The order of the low levels of Ne₂¹⁸⁺ at R = 1.25 bohr

Two electrons move in the continuum around fixed nuclei: Ne(1) and Ne(2) are a distance R apart, where R = 1.25. In atomic units Ĥ = h₁ + h₂ + 1/r₁₂, with h = −∇²/2 − 10/r_Ne(1) − 10/r_Ne(2). Energies omit the nuclear repulsion, 100/1.25 = 80. The point group is D∞h, of whose rotations about the z axis only multiples of 45° are used to sort the states. Levels are numbered 1¹Σg⁺, 2¹Σg⁺, … in each sector. How much of their order can be proved?

Bounds are rounded outwards (lower ones down, upper ones up). Gaps come from the printed numbers.

The states of h below −12.8 are counted by the eigenvalues above 1 of its Birman–Schwinger kernel. Expanding that in 1300 Sturmians, with a bound on the rest, shows that eigenvalue number 16 is at most 0.954, so there are only 15: 4×σg + 3×σu + 2×πu + πg + δg. Gaussian orbitals |i⟩ approximate those, and πu + 2×σg + πg + 2×σu more allow for correlation. Bounds on their residuals prove h ≥ Σ eᵢ|i⟩⟨i| − 12.8(1 − P), where P projects on all 23. These are the main ones used below, with their radius about the centre of charge and their e:

orbital | √⟨r²⟩ | e
1σg | 0.646 | −58.015
1σu | 0.646 | −58.008
2σg | 0.503 | −24.312
1πu | 0.740 | −20.932
1πg | 0.79 | −19.864
2σu | 0.63 | −19.269
3σg | 1.0 | −19.054

Without repulsion a configuration has its bare energy, the sum of its e. A state with an electron outside P is only known to lie above −58.015 − 12.8 = −70.815, a ceiling on every bound from these orbitals. Bazley's projection restores part of the repulsion: by Cauchy–Schwarz, 1/r₁₂ is at least the operator that is (Q r₁₂ Q)⁻¹ on a set Q of configurations and 0 elsewhere, so that replacement lowers every level. Here Q holds all 529 products, and the true Ĥ in the same space gives upper bounds (7.9 s). Each gap is relative to the level's distance below the one-electron ion at −58.013.

level | leading configuration (uncertified) | its bare energy | lower | upper | gap
1¹Σg⁺ | (1σg)² 50% | −58.015 − 58.015 = −116.030 | −115.220 | −115.214 | 0.010%
1³Σu⁺ | 1σg 1σu over 99% | −58.015 − 58.008 = −116.023 | −115.220 | −115.214 | 0.010%
2¹Σg⁺ | (1σu)² 50% | −58.008 − 58.008 = −116.016 | −110.643 | −109.907 | 1.4%
1¹Σu⁺ | 1σg 1σu over 99% | −58.015 − 58.008 = −116.023 | −110.643 | −109.907 | 1.4%
1³Σg⁺ | 1σg 2σg 98% | −58.015 − 24.312 = −82.327 | −80.851 | −80.824 | 0.12%
2³Σu⁺ | 1σu 2σg 98% | −58.008 − 24.312 = −82.320 | −80.840 | −80.813 | 0.12%
3¹Σg⁺ | 1σg 2σg 97% | −58.015 − 24.312 = −82.327 | −80.765 | −80.703 | 0.27%
2¹Σu⁺ | 1σu 2σg 97% | −58.008 − 24.312 = −82.320 | −80.763 | −80.702 | 0.27%
1³Πu | 1σg 1πu 81% | −58.015 − 20.932 = −78.947 | −77.809 | −77.784 | 0.13%
1³Πg | 1σu 1πu 81% | −58.008 − 20.932 = −78.940 | −77.800 | −77.774 | 0.13%
1¹Πg | 1σu 1πu 78% | −58.008 − 20.932 = −78.940 | −77.790 | −77.761 | 0.15%
1¹Πu | 1σg 1πu 78% | −58.015 − 20.932 = −78.947 | −77.789 | −77.759 | 0.15%
2³Σg⁺ | 1σg 3σg 55% | −58.015 − 19.054 = −77.069 | −76.348 | −76.336 | 0.065%
3¹Σu⁺ | 1σu 3σg 54% | −58.008 − 19.054 = −77.062 | −76.346 | −76.334 | 0.065%
4¹Σg⁺ | 1σg 3σg 54% | −58.015 − 19.054 = −77.069 | −76.342 | −76.330 | 0.066%
3³Σu⁺ | 1σu 3σg 54% | −58.008 − 19.054 = −77.062 | −76.342 | −76.329 | 0.071%
2³Πg | 1σg 1πg 80% | −58.015 − 19.864 = −77.879 | −76.092 | −75.998 | 0.52%
2³Πu | 1σu 1πg 80% | −58.008 − 19.864 = −77.872 | −76.088 | −75.994 | 0.52%
2¹Πg | 1σg 1πg 77% | −58.015 − 19.864 = −77.879 | −75.923 | −75.738 | 1.0%
2¹Πu | 1σu 1πg 77% | −58.008 − 19.864 = −77.872 | −75.918 | −75.733 | 1.0%
4³Σu⁺ | 1σg 2σu 93% | −58.015 − 19.269 = −77.284 | −75.686 | −75.602 | 0.48%
3³Σg⁺ | 1σu 2σu 93% | −58.008 − 19.269 = −77.277 | −75.682 | −75.598 | 0.48%

The same calculation puts every other level at −75.478 or above, so exactly 7·1 + 4·2 + 7·3 + 4·6 = 60 states lie lower, counting each level's spin and spatial degeneracy. The proved order is {1¹Σg⁺, 1³Σu⁺} < {2¹Σg⁺, 1¹Σu⁺} < {1³Σg⁺, 2³Σu⁺} < {3¹Σg⁺, 2¹Σu⁺} < {1³Πu, 1³Πg, 1¹Πg, 1¹Πu} < {2³Σg⁺, 3¹Σu⁺, 4¹Σg⁺, 3³Σu⁺} < {2³Πg, 2³Πu} < {2¹Πg, 2¹Πu} < {4³Σu⁺, 3³Σg⁺}, with overlapping enclosures in braces. Repulsion puts 3³Σu⁺ below 2¹Πg, although 1σu 3σg starts 0.817 above 1σg 1πg.

Separate Temple–Lehmann bounds with correlated Gaussians narrow 1¹Σg⁺ to [−115.21560, −115.215475], 1³Σu⁺ to [−115.2155043, −115.2154638], 2¹Σg⁺ to [−109.92932, −109.92915] and 1¹Σu⁺ to [−109.929327, −109.929172].

Where one configuration makes up at least half of both a triplet and a singlet of the same symmetry, the best of these enclosures test Hund's rule. The means are those of the pure configuration in each spin:

configuration | levels | ⟨r₁₂⟩ | ⟨1/r₁₂⟩ | singlet − triplet | lower level
1σg 1σu | 1³Σu⁺, 1¹Σu⁺ | 1.26, 0.219 | 0.804, 6.25 | [5.2861368, 5.2863323] | triplet
1σg 2σg | 1³Σg⁺, 3¹Σg⁺ | 0.765, 0.757 | 1.57, 1.75 | [0.059, 0.148] | triplet
1σu 2σg | 2³Σu⁺, 2¹Σu⁺ | 0.766, 0.756 | 1.58, 1.74 | [0.050, 0.138] | triplet
1σg 1πu | 1³Πu, 1¹Πu | 0.895, 0.879 | 1.51, 1.66 | [−0.005, 0.050] | undecided
1σu 1πu | 1³Πg, 1¹Πg | 0.891, 0.883 | 1.51, 1.66 | [−0.016, 0.039] | undecided
1σg 3σg | 2³Σg⁺, 4¹Σg⁺ | 1.06, 1.05 | 1.38, 1.59 | [−0.006, 0.018] | undecided
1σu 3σg | 3³Σu⁺, 3¹Σu⁺ | 1.06, 1.05 | 1.38, 1.59 | [−0.017, 0.008] | undecided
1σg 1πg | 2³Πg, 2¹Πg | 0.911, 0.901 | 1.58, 1.78 | [0.075, 0.354] | triplet
1σu 1πg | 2³Πu, 2¹Πu | 0.916, 0.896 | 1.58, 1.78 | [0.076, 0.355] | triplet